The Neumann gap of a polyomino of 18 squares

A · · · · ·
B C D E F ·
· G H I J K
L M N O · ·
P Q R · · ·

With ∂ψ/∂n = 0 on the boundary of these 18 unit squares, the continuum −∇² has λ₁ = 0. Bound λ₂. Where is its eigenfunction steepest?

Bounds are rounded outwards (lower ones down, upper ones up). Widths come from the printed bounds.

Let m be the mean of ψ on a square. Over adjacent pairs, Σ(m − m′)² ≤ ∫|∇ψ|², and the variance within the squares is at most ∫|∇ψ|²/π². Adding the variances between and within them gives 1/λ₂ ≤ 1/a + 1/π², where a is the gap of the squares' graph Laplacian.

Dropping CG, EI, FJ, MN, NO, PQ and QR leaves a tree. Join every pair of squares by its path. By Cauchy–Schwarz, 18/a is at most the largest total length of the paths through one link.

link | smaller side | sizes | each side's summed distances to it | total length
DH | ABCDEF | 6, 12 | 9, 24 | 6×12 + 12×9 + 6×24 = 324
GH | GLMPQ | 5, 13 | 8, 26 | 5×13 + 13×8 + 5×26 = 299
GM | LMPQ | 4, 14 | 4, 39 | 4×14 + 14×4 + 4×39 = 268
HI | IJKO | 4, 14 | 4, 31 | 4×14 + 14×4 + 4×31 = 236
CD | ABC | 3, 15 | 3, 39 | 3×15 + 15×3 + 3×39 = 207
BC | AB | 2, 16 | 1, 54 | 2×16 + 16×1 + 2×54 = 156
LM | LP | 2, 16 | 1, 54 | 2×16 + 16×1 + 2×54 = 156
IJ | JK | 2, 16 | 1, 46 | 2×16 + 16×1 + 2×46 = 140
DE | EF | 2, 16 | 1, 42 | 2×16 + 16×1 + 2×42 = 132
HN | NR | 2, 16 | 1, 36 | 2×16 + 16×1 + 2×36 = 120
AB | A | 1, 17 | 0, 70 | 17 + 70 = 87
LP | P | 1, 17 | 0, 70 | 17 + 70 = 87
JK | K | 1, 17 | 0, 62 | 17 + 62 = 79
EF | F | 1, 17 | 0, 58 | 17 + 58 = 75
MQ | Q | 1, 17 | 0, 56 | 17 + 56 = 73
NR | R | 1, 17 | 0, 52 | 17 + 52 = 69
IO | O | 1, 17 | 0, 48 | 17 + 48 = 65

So a ≥ 1/18 and λ₂ ≥ 0.0552. The full Laplacian has the diagonal (1, 2, 3, 3, 3, 2, 3, 4, 4, 3, 1, 2, 4, 4, 2, 2, 3, 2). With 0.247 taken off it, the pivots are 0.753, 0.425, 0.400, 0.253, −1.21, 2.58, 30.7, 4.55, 3.16, 1.55, 0.108, 1.75, 2.94, 3.26, 0.377, 1.06, 0.992, 0.0075. Only E's is negative, so a > 0.247 and λ₂ ≥ 0.240. From above, try a bilinear ψ with these corner values:

−16 −16   ·   ·   ·   ·   ·
−15 −12  −3   6  14  17   ·
−13  −9  −3   5  14  19  24
−10  −8  −4   3  10  21  24
−10  −9  −5   0   4   ·   ·
−11  −9  −6  −5   ·   ·   ·

Summed from A to R, ∫|∇ψ|² = (60 + 112 + 360 + 436 + 436 + 106 + 154 + 352 + 442 + 426 + 106 + 16 + 102 + 244 + 312 + 16 + 76 + 124)/6 = 1940/3, ∫ψ² = (7860 + 5458 + 1818 + 274 + 3640 + 9268 + 1372 + 178 + 2524 + 9420 + 17476 + 3088 + 1572 + 202 + 804 + 3430 + 1930 + 634)/36 = 17737/9 and ∫ψ = −1/2. Without its mean, ψ gives λ₂ ≤ 0.329. On triangles of diameter h, Crouzeix–Raviart elements with Liu's correction, and conforming linear ones, give these lower and upper bounds:

h | edges | lower | upper | width/upper | time
1 | 120 | 0.275 | 0.327 | 16% | 10 ms
1/2 | 456 | 0.291 | 0.310 | 6.1% | 20 ms
1/4 | 1776 | 0.2964 | 0.3034 | 2.3% | 50 ms
1/8 | 7008 | 0.2985 | 0.3012 | 0.90% | 0.4 s (also bounding λ₃ to λ₆)

As the last mesh also gives λ₃ ≥ 0.316, the level is simple. An accurate trial state spends these percentages of its kinetic energy in each square, uncertified (rounding makes the sum 102%):

 2  ·  ·  ·  ·  ·
 4 10 11 10  4  ·
 ·  4  9 12 11  3
 1  3  7  7  ·  ·
<1  2  2  ·  ·  ·

D, I and J take 34% of it, on 17% of the area.